16 spin-polarized electrons on Haldane's sphere at 2l = 20 with Coulomb repulsion in the n = 1 level

N = 16 spin-polarized electrons share the 21 orbitals of one Landau level on a sphere, a finite shell with l = 10. That is the value 2l = (5/4) N of the conjugate Laughlin ν = 4/5 state. With n_m the number of pairs of angular momentum 2l − m (m odd), and Haldane's pseudopotentials V_m as coefficients,
H = 0.4747 n₁ + 0.3742 n₃ + 0.2827 n₅ + 0.2424 n₇ + 0.2189 n₉ + 0.2037 n₁₁ + 0.1936 n₁₃ + 0.1868 n₁₅ + 0.1824 n₁₇ + 0.1802 n₁₉.
These are the rounded values for 1/r (in units of e²/εℓ) in the n = 1 Landau level, with r the chord in magnetic lengths ℓ and radius √9. There is no neutralizing background. Bound the ground-state energy E.

Bounds are rounded outwards (lower ones down, upper ones up), and the certificate's constant down. Gaps come from the printed numbers, and the shares of the excess are rounded to sum to 100%.

The 10 numbers n_m ≥ 0 sum to 120. Spread evenly over the pair states they give 35.771, the mean energy of all 20,349 states. The occupations 011111111000111111110 of the L_z orbitals give E ≤ 35.393. An unrestricted determinant (90 ms) gives E ≤ 35.317. The best vector in 649 occupation states (80 ms) gives E ≤ 35.221. Gaps to the best upper bound are given as shares of the 0.550 gained below that mean.

Minimizing ⟨H⟩ over mean n_m, under conditions that every state obeys, bounds E from below. The rank-k density multipole has the square G_k = 16 + 2 Σ R_k(m) n_m ≥ 0, where the 6j symbol in R_k(m) = 21(−1)^m{10 10 20−m; 10 10 k} makes it a polynomial in x = (20 − m)(21 − m)/220 − 1: R₁ = x, R₂ = (660 x² + 3 x − 220)/437. The five holes form h_m = n_m − (11/21) w_m ≥ 0 pairs in a channel of w_m states, so n₁ ≥ 143/7, n₃ ≥ 55/3, n₅ ≥ 341/21 and so on.
With G₁ alone, the minimum 31.033 has n₅ ≈ 48.28 and n₇ ≈ 71.72, where R₁ ≈ 0.091, −0.173 and G₁ = 0. Dually, with rounded multipliers, every V_m ≥ 0.2688 + 0.1529 R₁, and Σ R_k n_m ≥ −8, so E ≥ 120·0.2688 − 8·0.1529 ≥ 31.032.
With G₁ and G₂ alone, the minimum 34.147 has n₁ ≈ 15.30, n₅ ≈ 78.22 and n₁₉ ≈ 26.48, where R₂ ≈ 0.300, −0.490, 0.973 and G₁ = G₂ = 0. Dually, again with rounded multipliers, every V_m ≥ 0.3033 + 0.2026 R₁ + 0.0798 R₂, so E ≥ 120·0.3033 − 8·0.2824 ≥ 34.136.
With G₁, …, G₃ alone, the minimum 34.729 has n₁ ≈ 22.64, n₅ ≈ 57.71, n₁₃ ≈ 38.32 and n₁₅ ≈ 1.33, where R₃ ≈ −0.113, −0.148, 0.092, −0.308 and G₁ = G₂ = G₃ = 0.
With G₁, …, G₆ alone, the minimum 34.753 has n₁ ≈ 23.44, n₅ ≈ 53.41, n₁₁ ≈ 30.00, n₁₃ ≈ 3.49 and n₁₉ ≈ 9.66, where R₆ ≈ −0.419, −0.226, 0.232, −0.249, 0.809 and G₁ = G₂ = G₃ = G₆ = 0.
Each row gives the bound, and the multipole that its minimum violates most, both from unrounded n_m.
conditions | E ≥ | gap | worst multipole | time
G_k, k ≤ 1 | 31.033 | 761% | G₂ = −97 | <1 ms
G_k, k ≤ 2 | 34.147 | 195% | G₇ = −76 | <1 ms
G_k, k ≤ 3 | 34.729 | 89% | G₆ = −49 | <1 ms
G_k, k ≤ 4 | 34.729 | 89% | G₆ = −49 | <1 ms
G_k, k ≤ 5 | 34.729 | 89% | G₆ = −49 | <1 ms
G_k, k ≤ 6 | 34.753 | 85% | G₇ = −62 | <1 ms
G_k, k ≤ 8 | 35.037 | 33% | G₁₁ = −15 | 1 ms
G_k, k ≤ 10 | 35.037 | 33% | G₁₁ = −15 | 2 ms
G_k, k ≤ 12 | 35.046 | 32% | G₁₃ = −3.1 | 3 ms
G_k, k ≤ 16 | 35.062 | 29% | all ≥ 0 | 3 ms
all G_k, holes | 35.191 | 5.5% | all ≥ 0 | 5 ms
Onsager's choice, subtracting the potential's own multipole expansion, gives 34.354 (gap 158%).

A rounded certificate for the full linear program subtracts
0.07708 G₁ + 0.02278 G₂ + 0.00111 G₅ + 0.05938 h₁ + 0.03511 h₃ + 0.00272 h₉ + 0.00309 h₁₁ + 0.00196 h₁₃ + 0.00069 h₁₅
from H, leaving the constant 0.324110 and pair energies ≥ 0.290553. So E ≥ 120·0.290553 + 0.324110 ≥ 35.190. The best trial state's excess of 0.031 over that sits, by unrounded values, in G₂ (55%), G₅ (18%), h₉ (11%), h₁₁ (8%) and h₁₃ (4%), with the other 4% in smaller terms. The unrounded certificate, which isn't printed, proves the stronger 35.191.

For cubic O, O†O + OO† has no three-body part, so it constrains the n_m too. Its positivity for O = a†a†a† (T1: 25 blocks up to 4×4, 30 ms) leaves the bound as it is. Adding O = a†a†a (T2: 29 blocks up to 10×10, 0.1 s) gives 35.210 (gap 2.0%). In all, 35.210 ≤ E ≤ 35.221, with the lower bound from the run with T2, whose own certificate isn't printed.

The mean n_m at each optimum, and the structure factor from all the unrounded n_m (uncertified):
m | x | spread evenly | linear program | + T1, T2 | best trial
1 | 0.73 | 22.29 | 20.43 | 20.43 | 20.43
3 | 0.39 | 20.00 | 18.33 | 18.33 | 18.34
5 | 0.09 | 17.71 | 18.02 | 19.62 | 20.27
7 | −0.17 | 15.43 | 20.83 | 17.47 | 16.35
9 | −0.40 | 13.14 | 12.05 | 13.24 | 13.24
11 | −0.59 | 10.86 | 9.95 | 10.36 | 10.69
13 | −0.75 | 8.57 | 7.86 | 8.18 | 8.41
15 | −0.86 | 6.29 | 5.76 | 6.23 | 6.30
17 | −0.95 | 4.00 | 4.09 | 4.24 | 4.15
19 | −0.99 | 1.71 | 2.69 | 1.90 | 1.81
G_k/16 for k = 1, …, 12, linear program: 0, 0, 0.31, 0.78, 0, 0.22, 0.38, 0.53, 0.11, 0.26, 0.42, 0.46.
+ T1, T2: 0.00, 0.03, 0.33, 0.60, 0.23, 0.20, 0.30, 0.37, 0.35, 0.33, 0.31, 0.25.
Best trial: 0.00, 0.05, 0.32, 0.54, 0.31, 0.20, 0.24, 0.36, 0.41, 0.36, 0.27, 0.20.

Adding ⟨H⟩ ≤ 35.221 and extremizing each quantity proves that every ground state has 20.42 ≤ ⟨n₁⟩ ≤ 20.59, 18.33 ≤ ⟨n₃⟩ ≤ 18.63, 6.34 ≤ ⟨G₄⟩ ≤ 12.05 and G₁ ≤ 0.148. As L(L + 1) = 110 G₁, its angular momentum is L ≤ 3, out of a possible 40.